16 spin-polarized electrons on Haldane's sphere at 2l = 19 with Coulomb repulsion in the n = 1 level

N = 16 spin-polarized electrons share the 20 orbitals of one Landau level on a sphere, a finite shell with l = 19/2. That is one flux quantum below the value 2l = (5/4) N of the conjugate Laughlin ν = 4/5 state. With n_m the number of pairs of angular momentum 2l − m (m odd), and Haldane's pseudopotentials V_m as coefficients,
H = 0.478 n₁ + 0.3776 n₃ + 0.2857 n₅ + 0.2454 n₇ + 0.222 n₉ + 0.2072 n₁₁ + 0.1973 n₁₃ + 0.191 n₁₅ + 0.1872 n₁₇ + 0.1857 n₁₉.
These are the rounded values for 1/r (in units of e²/εℓ) in the n = 1 Landau level, with r the chord in magnetic lengths ℓ and radius √(17/2). There is no neutralizing background. Bound the ground-state energy E.

Bounds are rounded outwards (lower ones down, upper ones up), and the certificate's constant down. Gaps come from the printed numbers.

The 10 numbers n_m ≥ 0 sum to 120. Spread evenly over the pair states they give 36.7308, the mean energy of all 4,845 states. The occupations 11111000111111111110 of the L_z orbitals give E ≤ 36.4422. An unrestricted determinant (0.1 s) gives E ≤ 36.3561. The best vector in 177 occupation states (60 ms) gives E ≤ 36.3148. Gaps to the best upper bound are given as shares of the 0.4160 gained below that mean.

Minimizing ⟨H⟩ over mean n_m, under conditions that every state obeys, bounds E from below. The rank-k density multipole has the square G_k = 16 + 2 Σ R_k(m) n_m ≥ 0, where the 6j symbol in R_k(m) = 20(−1)^m{19/2 19/2 19−m; 19/2 19/2 k} makes it a polynomial in x = (19 − m)(20 − m)/199.5 − 1: R₁ = x, R₂ = (399 x² + 2 x − 133)/264. The four holes form h_m = n_m − (3/5) w_m ≥ 0 pairs in a channel of w_m states, so n₁ ≥ 111/5, n₃ ≥ 99/5, n₅ ≥ 87/5 and so on.
With G₁ alone, the minimum 32.1525 has n₅ = 604/9 and n₇ = 476/9, where R₁ ≈ 0.053, −0.218 and G₁ = 0. Dually, with rounded multipliers, every V_m ≥ 0.2778 + 0.1489 R₁, and Σ R_k n_m ≥ −8, so E ≥ 120·0.2778 − 8·0.1489 ≥ 32.1448.
With G₁ and G₂ alone, the minimum 35.3036 has n₁ ≈ 18.38, n₅ ≈ 76.46 and n₁₉ ≈ 25.16, where R₂ ≈ 0.273, −0.499, 1.000 and G₁ = G₂ = 0. Dually, again with rounded multipliers, every V_m ≥ 0.3127 + 0.2025 R₁ + 0.0755 R₂, so E ≥ 120·0.3127 − 8·0.2780 ≥ 35.3000.
With G₁, …, G₃ alone, the minimum 35.7729 has n₁ ≈ 24.66, n₅ ≈ 57.80, n₁₁ ≈ 6.49 and n₁₃ ≈ 31.05, where R₃ ≈ −0.144, −0.093, 0.316, −0.036 and G₁ = G₂ = G₃ = 0.
With G₁, …, G₆ alone, the minimum 35.8639 has n₁ ≈ 24.48, n₃ ≈ 3.37, n₅ ≈ 49.83, n₉ ≈ 6.12, n₁₁ ≈ 26.65 and n₁₉ ≈ 9.56, where R₆ ≈ −0.403, 0.331, −0.277, 0.332, 0.112, 1.000 and G₁ = G₂ = G₃ = G₅ = G₆ = 0.
Each row gives the bound, and the multipole that its minimum violates most, both from unrounded n_m.
conditions | E ≥ | gap | worst multipole | time
G_k, k ≤ 1 | 32.1525 | 1001% | G₂ = −97 | <1 ms
G_k, k ≤ 2 | 35.3036 | 243% | G₇ = −79 | <1 ms
G_k, k ≤ 3 | 35.7729 | 130% | G₆ = −58 | 1 ms
G_k, k ≤ 4 | 35.7729 | 130% | G₆ = −58 | 1 ms
G_k, k ≤ 5 | 35.7729 | 130% | G₆ = −58 | 1 ms
G_k, k ≤ 6 | 35.8639 | 108% | G₇ = −57 | 2 ms
G_k, k ≤ 8 | 36.1216 | 46% | G₁₁ = −22 | 2 ms
G_k, k ≤ 10 | 36.1216 | 46% | G₁₁ = −22 | 3 ms
G_k, k ≤ 12 | 36.1291 | 45% | G₁₃ = −6.4 | 4 ms
G_k, k ≤ 16 | 36.1489 | 40% | all ≥ 0 | 5 ms
all G_k, holes | 36.2964 | 4.4% | all ≥ 0 | 7 ms
Onsager's choice, subtracting the potential's own multipole expansion, gives 35.5466 (gap 185%).

A rounded certificate for the full linear program subtracts
0.05074 G₁ + 0.13798 h₁ + 0.07319 h₃ + 0.01283 h₅ + 0.00453 h₁₁ + 0.00989 h₁₃ + 0.01478 h₁₅ + 0.0181 h₁₇ + 0.01966 h₁₉
from H, leaving the constant 4.1929760 and pair energies ≥ 0.2675200. So E ≥ 120·0.2675200 + 4.1929760 ≥ 36.2953. The best trial state's excess of 0.0195 over that sits, by unrounded values, in h₅ (46%), h₁₁ (16%), G₁ (16%), h₁₃ (10%) and h₁₅ (4%), with the other 8% in smaller terms. The unrounded certificate, which isn't printed, proves the stronger 36.2964.

For cubic O, O†O + OO† has no three-body part, so it constrains the n_m too. Its positivity for O = a†a†a† (T1: 24 blocks up to 3×3, 40 ms) leaves the bound as it is. Adding O = a†a†a (T2: 28 blocks up to 10×10, 0.1 s) gives 36.3053 (gap 2.3%). In all, 36.3053 ≤ E ≤ 36.3148, with the lower bound from the run with T2, whose own certificate isn't printed.

The mean n_m at each optimum, and the structure factor from all the unrounded n_m (uncertified):
m | x | spread evenly | linear program | + T1, T2 | best trial
1 | 0.71 | 23.37 | 22.20 | 22.20 | 22.20
3 | 0.36 | 20.84 | 19.80 | 19.80 | 19.80
5 | 0.05 | 18.32 | 17.40 | 17.64 | 18.10
7 | −0.22 | 15.79 | 18.00 | 18.47 | 17.56
9 | −0.45 | 13.26 | 15.60 | 13.89 | 14.41
11 | −0.64 | 10.74 | 10.20 | 10.97 | 10.87
13 | −0.79 | 8.21 | 7.80 | 8.04 | 7.99
15 | −0.90 | 5.68 | 5.40 | 5.40 | 5.45
17 | −0.97 | 3.16 | 3.00 | 3.00 | 3.01
19 | −1.00 | 0.63 | 0.60 | 0.60 | 0.60
G_k/16 for k = 1, …, 12, linear program: 0, 0.01, 0.53, 0.27, 0.05, 0.33, 0.35, 0.16, 0.22, 0.29, 0.25, 0.29.
+ T1, T2: 0.00, 0.04, 0.48, 0.28, 0.12, 0.25, 0.34, 0.26, 0.16, 0.24, 0.34, 0.29.
Best trial: 0.004, 0.05, 0.46, 0.27, 0.14, 0.27, 0.30, 0.24, 0.23, 0.26, 0.27, 0.26.

Adding ⟨H⟩ ≤ 36.3148 and extremizing each quantity proves that every ground state has 22.20 ≤ ⟨n₁⟩ ≤ 22.31, 19.80 ≤ ⟨n₃⟩ ≤ 20.00, 6.16 ≤ ⟨G₃⟩ ≤ 8.03 and G₁ ≤ 0.134. As L(L + 1) = 99.75 G₁, its angular momentum is L ≤ 3, out of a possible 32.